Grand potential of free fermions on the bilayer honeycomb lattice at T = 1

The infinite bilayer honeycomb lattice has sites A, B, C and D in each cell (r₁,r₂). The bonds are A–B, A–C, A–C(−1,0), A–C(0,−1), B–D, B–D(−1,0), B–D(0,−1), C–D and their translates, where a bare letter means cell 0. Spinless fermions hop with the one-particle matrix h, whose elements are −1 on every bond, at zero chemical potential. With Boltzmann's constant 1, bound W = −T ln 2 − Ω, where Ω is the grand potential per site.

Bounds are rounded outwards (lower ones down, upper ones up), and the gaps between them come from the printed numbers.

Over h's eigenvalues ε, Ω = ⟨ε⟩/2 − T⟨ln 2cosh(ε/2T)⟩. So W is the mean of g(x) = ln cosh((1/2)√x) over the spectrum of x = h². As a sum of T ln(1 + x/ν²) over Matsubara frequencies ν, g has derivatives of alternating sign. The largest absolute row sum of h is 4, so x ≤ 16.

Summing the squares in a row of hᵏ gives the diagonal of h²ᵏ.
h²: 4×1² = 4; h⁴: 4² + 3×2² + 6×1² = 34; h⁶: 10² + 3×8² + 6×3² + 3×2² + 6×1² = 364; h⁸: 34² + 3×24² + 6×14² + 3×8² + 6×4² + 6×2² + 6×1² = 4378.

For k = 0, 1, …, the moments mₖ = ⟨xᵏ⟩ begin 1, 4, 34, 364, 4378, 56224, 752128, 10344352. The means of (16 − x)xᵏ begin 12, 30, 180, 1446, 13824, 147456.

A Gauss, Radau or Lobatto rule replaces the spectrum by a few weighted nodes with the same moments up to order K, fixing none, one or both ends of x's range as nodes. The others are the roots of a polynomial that is orthogonal under the weight which vanishes at those ends. The rule integrates a Hermite interpolant of g, whose remainder has one sign, so rules with a node at 0 give lower bounds and the others upper bounds.
K = 1: Lobatto gives (3/4) g(0) + (1/4) g(16), so W ≥ 0.331.
   Gauss gives g(4), so W ≤ 0.434.
K = 2: Radau gives (9/17) g(0) + (8/17) g(17/2), so W ≥ 0.384.
   Radau gives (8/9) g(5/2) + (1/9) g(16) ≈ 0.2529 + 0.1472, so W ≤ 0.401.
K = 3: Lobatto gives (7/16) g(0) + (1/2) g(6) + (1/16) g(16) ≈ 0 + 0.3072 + 0.0828, so W ≥ 0.3900.
   Gauss, from the roots of 3x² − 38x + 50, gives 0.7409 g((19 − √211)/3) + 0.25905 g((19 + √211)/3) ≈ 0.13031 + 0.26243, so W ≤ 0.3928.
K = 4: Radau, from the roots of 25x² − 428x + 1363, gives (501/1363) g(0) + 0.479426 g(4.22946) + 0.1530029 g(12.89054) ≈ 0 + 0.218372 + 0.172777, so W ≥ 0.39114.
   Radau, from the roots of 35x² − 332x + 305, gives 0.64299 g(1.0307) + 0.31476 g(8.4551) + (167/3953) g(16) ≈ 0.07951 + 0.25618 + 0.05598, so W ≤ 0.39167.
K = 5: Lobatto, from the roots of 305x² − 4290x + 11039, gives 0.3322 g(0) + 0.450347 g(3.39045) + 0.18905785 g(10.675128) + 0.0284316 g(16) ≈ 0 + 0.1687590 + 0.1848788 + 0.0376719, so W ≥ 0.391309.
   Gauss, from the roots of 167x³ − 3418x² + 16185x − 9316, gives 0.54273 g(0.66630) + 0.3461633 g(6.119558) + 0.111102 g(13.6812) ≈ 0.044001 + 0.216229 + 0.131179, so W ≤ 0.391409.
K = 6: Radau, from the roots of 4658x³ − 117757x² + 835290x − 1482259, gives 0.303135 g(0) + 0.403117 g(2.67934) + 0.213712 g(8.31117) + 0.0800358 g(14.2901) ≈ 0 + 0.122180 + 0.171561 + 0.097606, so W ≥ 0.391347.
   Radau, from the roots of 9778x³ − 168737x² + 649890x − 271919, gives 0.4804326 g(0.475493) + 0.3578578 g(4.938415) + 0.1402529 g(11.8429) + 0.02145670 g(16) ≈ 0.0280069 + 0.1863958 + 0.1485345 + 0.0284302, so W ≤ 0.391368.

Gaps are relative to the last row's midpoint, W ≈ 0.391.
K | W ≥ | W ≤ | gap/W
6 | 0.391347 | 0.391368 | 0.0054%
7 | 0.3913540 | 0.3913583 | 0.0011%
8 | 0.39135582 | 0.39135670 | 0.00023%
9 | 0.39135615 | 0.39135634 | 4.9×10⁻⁵%
These rules and 20 exact moments took 0.1 s. The high-temperature series begins 1/2 − 17/96 + 91/720 − 37213/322560 ≈ 0.3339. At K = 8, knowing only x ≤ 32 gives W ≤ 0.39135738, and having no ceiling W ≤ 0.39135825, which multiply the gap by 1.8 and 2.8.

The derivatives of ½√x tanh(√x/2T) and of √x alternate too. At K = 9, the first gives the energy −0.6424495 ≤ ⟨H − μN⟩ ≤ −0.6424470 per site, hence for the entropy s = (⟨H − μN⟩ − Ω)/T, 0.4420538 ≤ s ≤ 0.4420566. The second gives −0.836 ≤ Ω ≤ −0.802 at T = 0.